Ground-state bootstrap of a Kerr oscillator with two- and three-photon driving

A bosonic mode a has, with no cut-off on the number of quanta,
  H = a†²a² − 4a†a − 0.25(a†² + a²) − (a†³ + a³).
Bound its lowest eigenvalue E₀ on both sides.

Bounds, including derived ones, are rounded outwards (lower ones down, upper ones up). Widths and growth factors come from the printed numbers, and keep two significant digits.

Means are taken in a ground state, averaged over complex conjugation, so they are real. The equation of motion is
  [a, H] = 2a†a² − 3a†² − 0.5a† − 4a
For y(m, n) = ⟨a†ᵐaⁿ⟩, stationarity is the recursion
  2(m − n) y(m + 1, n + 1) + 3n y(m + 2, n − 1) − 3m y(m − 1, n + 2) + 0.5n y(m + 1, n − 1) + (m − n)(m + n − 5) y(m, n) − 0.5m y(m − 1, n + 1) + 3n(n − 1) y(m + 1, n − 2) − 3m(m − 1) y(m − 2, n + 1) + 0.25n(n − 1) y(m, n − 2) − 0.25m(m − 1) y(m − 2, n) + n(n − 2)(n − 1) y(m, n − 3) − m(m − 2)(m − 1) y(m − 3, n) = 0
Some of its first cases, as ⟨[O, H]⟩ = 0, are
  O = a: 2⟨a†a²⟩ − 3⟨a²⟩ − 4.5⟨a⟩ = 0
  O = a²: 4⟨a†a³⟩ − 6⟨a†a²⟩ − 6⟨a²⟩ − ⟨a†a⟩ − 6⟨a⟩ − 0.5 = 0
  O = a†a²: 2⟨a†²a³⟩ + 3⟨a⁴⟩ − 6⟨a†a³⟩ + 0.5⟨a³⟩ − 3⟨a†a²⟩ − 6⟨a²⟩ − 0.5⟨a⟩ = 0
  O = a³: 6⟨a†a⁴⟩ − 9⟨a†²a²⟩ − 6⟨a³⟩ − 1.5⟨a†a²⟩ − 18⟨a†a⟩ − 1.5⟨a⟩ − 6 = 0
No operator lowers the ground energy, so ⟨O†[H, O]⟩ ≥ 0:
  O = a: −2⟨a†²a²⟩ + 3⟨a³⟩ + 0.5⟨a²⟩ + 4⟨a†a⟩ ≥ 0
  O = a†: 2⟨a†²a²⟩ − 3⟨a³⟩ − 0.5⟨a²⟩ − 4 ≥ 0
  O = a†a: 9⟨a³⟩ + ⟨a²⟩ ≥ 0
  O = a²: −4⟨a†³a³⟩ + 6⟨a†a⁴⟩ + ⟨a†a³⟩ + 6⟨a†²a²⟩ + 6⟨a³⟩ + 0.5⟨a²⟩ ≥ 0
  O = a†²: 4⟨a†³a³⟩ − 6⟨a†a⁴⟩ − ⟨a†a³⟩ + 18⟨a†²a²⟩ − 18⟨a³⟩ − 2.5⟨a²⟩ − 12 ≥ 0

For a short certificate, H equals −25 + v†Gv, where the positive pivots of G's Gaussian elimination show that it is a sum of squares:
  v = (a², a†a, a, a†, 1), G = [0.51, 0, −0.0715, −1, −0.32; 0, 0.49, 0.2155, −0.144, −3.32; −0.0715, 0.2155, 0.13, 0.07, −1.44; −1, −0.144, 0.07, 2.02, 1.584; −0.32, −3.32, −1.44, 1.584, 22.98], pivots ≈ 0.51, 0.49, 0.025, 0.015, 0.22
So E₀ ≥ −25.

By themselves, squares O†O with O above degree 2 add nothing, since their leading terms can't cancel. They count in the rows that impose both ⟨O†O⟩ ≥ 0 and ⟨O†[H, O]⟩ ≥ 0. The table has the least and greatest ⟨H⟩ that the constraints allow, for all O up to a degree, from exactly checked semidefinite duals. The width between them is relative to 0.186, the best upper bound's gain over the best coherent state, whose energy is about −20.402.

constraints | free moments | lower | upper | width | seconds
squares only | 8 | −23.330 | none | — | 0.01
both, degree 2 | 8 | −23.330 | −3.874 | 100 | 0.03
both, degree 3 | 11 | −20.751 | −7.493 | 71 | 0.05
both, degree 4 | 14 | −20.58764 | −14.924 | 30 | 0.08
both, degree 5 | 17 | −20.58752919 | −16.430 | 22 | 0.2
both, degree 6 | 20 | −20.587528505 | −20.555 | 0.17 | 0.3
both, degree 7 | 23 | −20.587528504 | −20.58752824 | 1.4×10⁻⁶ | 0.8

A trial state with 70 oscillator states gives E₀ ≤ −20.587528503. With constraints left out at degree 7, and a looser tolerance that alone can cost up to 2×10⁻⁹, each bound's distance from the opposite end of the best interval, [−20.587528504, −20.587528503], grows by the factor in brackets:

restriction | lower | upper
O above degree 2 only annihilates | −21.664 (×1.1×10⁹) | −5.734 (×5.6×10⁷)
O above degree 2 has at most one creation operator | −20.587547 (×18000) | −16.288 (×1.6×10⁷)
⟨O†[H, O]⟩ ≥ 0 only to degree 6, stationarity kept | −20.587528505 (×2.0) | −20.5875230 (×21)
⟨O†O⟩ only to degree 6 | −20.587528505 (×2.0) | −20.5860 (×5800)

With ⟨H⟩ at most the trial state's energy, the constraints bound other means, beside uncertified values.

mean of | certified at degree 7 | an optimum with squares only
a†a | [5.83871, 5.83872] | 6.29
a†²a² | [34.94357, 34.94358] | 33.76
a† + a | [4.82865, 4.82866] | 0.92
a†² + a² | [11.78360, 11.78361] | 2.44

The best coherent state, rounded to a = 2.4, gives E₀ ≤ −20.390. The ratio ⟨a†²a²⟩/⟨a†a⟩² is in [1.0250, 1.0251], so the quanta are bunched. The variance of i(a† − a) is in [0.8938, 0.8939], below the vacuum's 1.